Weighted clusters for the spin-1/2 XXZ model on the line graph of the prismatic pentagonal lattice, J = (1, 1, 1, 1, 1), Δ = 0.5

Spins 1/2 sit on the infinite line graph of the prismatic pentagonal lattice (a site on each of its bonds, with two sites joined if those bonds meet). Its 2D cell has five sites (A, B1, B2, C1, C2), and C1(−1,1) is C1 shifted by (−1,1) cells. Each cell's twelve bonds form five symmetry classes:
class 1, J₁ = 1: B1–C1(−1,1), B1–C2(0,1), B2–C1, B2–C2 (making chains)
class 2, J₂ = 1: C1–C2, C1–C2(1,0) (making chains)
class 3, J₃ = 1: A–B1, A–B1(−1,0), A–B2, A–B2(−1,0) (making one-dimensional strands)
class 4, J₄ = 1: B1–B2 (making dimers)
class 5, J₅ = 1: A–A(1,0) (making chains)
H = Σ J (SˣᵢSˣⱼ + SʸᵢSʸⱼ + Δ SᶻᵢSᶻⱼ) counts each bond once, with Δ = 0.5 and ħ = 1. Bound the ground-state energy per site, e.

Bounds are rounded outwards (lower ones down, upper ones up), and a tiny safety margin can shift even round values. Gaps and percentages come from the printed numbers.

Let t₁, t₂, t₃, t₄, t₅ be the means of ⟨SˣSˣ + SʸSʸ⟩ over each class and z₁, z₂, z₃, z₄, z₅ those of ⟨SᶻSᶻ⟩ over each class. Then e = 0.8 t₁ + 0.4 t₂ + 0.8 t₃ + 0.2 t₄ + 0.2 t₅ + 0.4 z₁ + 0.2 z₂ + 0.4 z₃ + 0.1 z₄ + 0.1 z₅. One bond splits by its total Sᶻ, with levels −0.625, 0.375, 0.125. Term by term, e ≥ −(12/5) × 0.625 = −1.5000.

Any state bounds e from above. These repeat a unit along the given cell vectors, perhaps with commuting or disjoint gates on top, so that interval arithmetic can evaluate them on the infinite lattice.
optimized unit | repeated by | e ≤
five unentangled spins | (1,0) (0,1) | −0.25 + 10⁻⁶
five spins with 12 commuting gates exp(−iθSᶻSᶻ), one a bond, in local axes | (1,0) (0,1) | −0.3427
one 15-site cluster | (2,−1) (1,1) | −0.3524
one 15-site cluster joined by two 4-site and one 3-site gate | (2,−1) (1,1) | −0.3671

For Anderson's cluster bound, spread one cell's total couplings, 4 for t₁, 2 for t₂, 4 for t₃, 1 for t₄, 1 for t₅, 2 for z₁, 1 for z₂, 2 for z₃, 0.5 for z₄ and 0.5 for z₅, over the matching terms in a cluster, to make an operator W. Averaged over its symmetry copies, ⟨W⟩ = 5e in the ground state, so e ≥ λ/5 for its lowest eigenvalue λ. The weights can be tuned, and other terms added with weights that cancel over equivalent places, since neither changes that average. These are five of 38 clusters tried with tuned weights, each the best trade-off of bound and simplicity in its size range, except IV, picked as a weaker contrast:
I, a class-1 bond with its six neighbours: B1, C1(−1,1), A, A(1,0), B2, C2(0,1), C2(−1,1), B2(−1,1)
II, A with its six neighbours and three further sites: A, B1(−1,0), B2(−1,0), A(−1,0), B1, B2, A(1,0), C1(−1,0), C2, C1
III, a pentagon with its seven neighbours: A, B2, C2, C1(−1,0), B2(−1,0), B1(0,−1), B1, B1(−1,0), A(1,0), A(−1,0), C1, C2(−1,0)
IV, a tetrahedron with eight of its ten neighbours: A, B1, B2, A(1,0), C1, C2, C2(0,1), C1(−1,1), B1(1,0), B1(−1,0), B2(1,0), B2(−1,0)
V, a pentagon with its seven neighbours and two further sites: A, B2, C2, C1(−1,0), B2(−1,0), B1(0,−1), B1, B1(−1,0), A(1,0), A(−1,0), C1, C2(−1,0), C2(1,0), C1(−2,0)

The table has certified lower bounds on e, with the number of free weights in brackets. The gap is from a row's best bound to the best trial state's energy, relative to that energy's magnitude, 0.3671.
cluster | sites | bonds by class | equal weights | tuned weights | added pair terms | gap | seconds
I | 8 | 4+2+4+1+1 | −0.5001 | −0.4578 (14) | −0.4572 (24) | 25% | 0.2
II | 10 | 3+2+8+2+2 | −0.5454 | −0.4371 (24) | −0.4354 (52) | 19% | 1
III | 12 | 6+3+8+2+2 | −0.4511 | −0.4207 (12) | −0.4185 (24) | 14% | 2
IV | 12 | 4+2+8+3+1 | −0.5001 | −0.5001 (4) | none free | 36% | 0.6
V | 14 | 6+5+8+2+2 | −0.5192 | −0.4190 (14) | −0.4170 (40) | 14% | 17
On V, tuned weights close 66% of the gap from −0.5192 and added pair terms 1.3%. The 10 sites of II beat the 12 of IV by 0.0647.

Number the sites of IV from 1 to 12. Equal weights put 1 for t₁ on 2–7, 2–8, 3–5, 3–6; 1 for t₂ on 5–6, 7–8; 0.5 for t₃ on 1–2, 1–3, 1–10, 1–12, 2–4, 3–4, 4–9, 4–11; 1/3 for t₄ on 2–3, 9–11, 10–12; 1 for t₅ on 1–4; 0.5 for z₁ on 2–7, 2–8, 3–5, 3–6; 0.5 for z₂ on 5–6, 7–8; 0.25 for z₃ on 1–2, 1–3, 1–10, 1–12, 2–4, 3–4, 4–9, 4–11; 1/6 for z₄ on 2–3, 9–11, 10–12; 0.5 for z₅ on 1–4. For total Sᶻ = 0, 1, 2, 3, 4, W's lowest levels are −2.5000, −2.3523, −2.2194, −1.9385, −1.0483, and no other sector goes below the least of them. Interval Cholesky factorization proves W ≥ −2.5001, so e ≥ −0.5001.

The best lower bound is the table's entry for V with added pair terms, whose certificate isn't printed. So −0.4170 ≤ e ≤ −0.3671, which is 0.1171 to 0.1670 below the unentangled state's −0.25. Diagonalizing 15 sites with periods (2,−1) (1,1) gives an uncertified −0.3893.
uncertified mean | optimum of cluster V | best trial state | difference × coefficient in e
t₁ | −0.1375 | −0.0965 | 0.0328
t₂ | −0.1862 | −0.2078 | −0.0086
t₃ | −0.0864 | −0.0979 | −0.0092
t₄ | −0.2311 | −0.1888 | 0.0085
t₅ | −0.1938 | −0.1272 | 0.0133
z₁ | −0.0637 | −0.0419 | 0.0087
z₂ | −0.0889 | −0.0888 | 0.00002
z₃ | −0.0389 | −0.0398 | −0.0004
z₄ | −0.1113 | −0.0968 | 0.0015
z₅ | −0.0841 | −0.0526 | 0.0032
The last column adds up to 0.0498, which differs from cluster V's gap of 0.0499 owing to rounding.

Retuning cluster III, without added terms, at other values of Δ gives these bounds, beside some of its uncertified means:
Δ | e ≥ | z₁ | z₂ | z₃ | z₄ | z₅
−0.1 | −0.3301 | −0.05 | −0.09 | −0.03 | −0.13 | −0.08
0.1 | −0.3590 | −0.05 | −0.10 | −0.03 | −0.13 | −0.08
0.3 | −0.3894 | −0.06 | −0.10 | −0.03 | −0.12 | −0.08
0.7 | −0.4530 | −0.06 | −0.10 | −0.04 | −0.12 | −0.09
0.9 | −0.4859 | −0.07 | −0.10 | −0.04 | −0.12 | −0.09
1.3 | −0.5534 | −0.07 | −0.10 | −0.04 | −0.12 | −0.10
Used as a trial state at another Δ, the original ground state has energy e + (0.8 z₁ + 0.4 z₂ + 0.8 z₃ + 0.2 z₄ + 0.2 z₅)(Δ − 0.5), which can't be below that row's bound. Since e ≤ −0.3671, Δ = 1.3 gives 0.8 z₁ + 0.4 z₂ + 0.8 z₃ + 0.2 z₄ + 0.2 z₅ ≥ (−0.5534 + 0.3671)/0.8 ≥ −0.233 and Δ = −0.1 gives 0.8 z₁ + 0.4 z₂ + 0.8 z₃ + 0.2 z₄ + 0.2 z₅ ≤ (−0.3301 + 0.3671)/(−0.6) ≤ −0.061.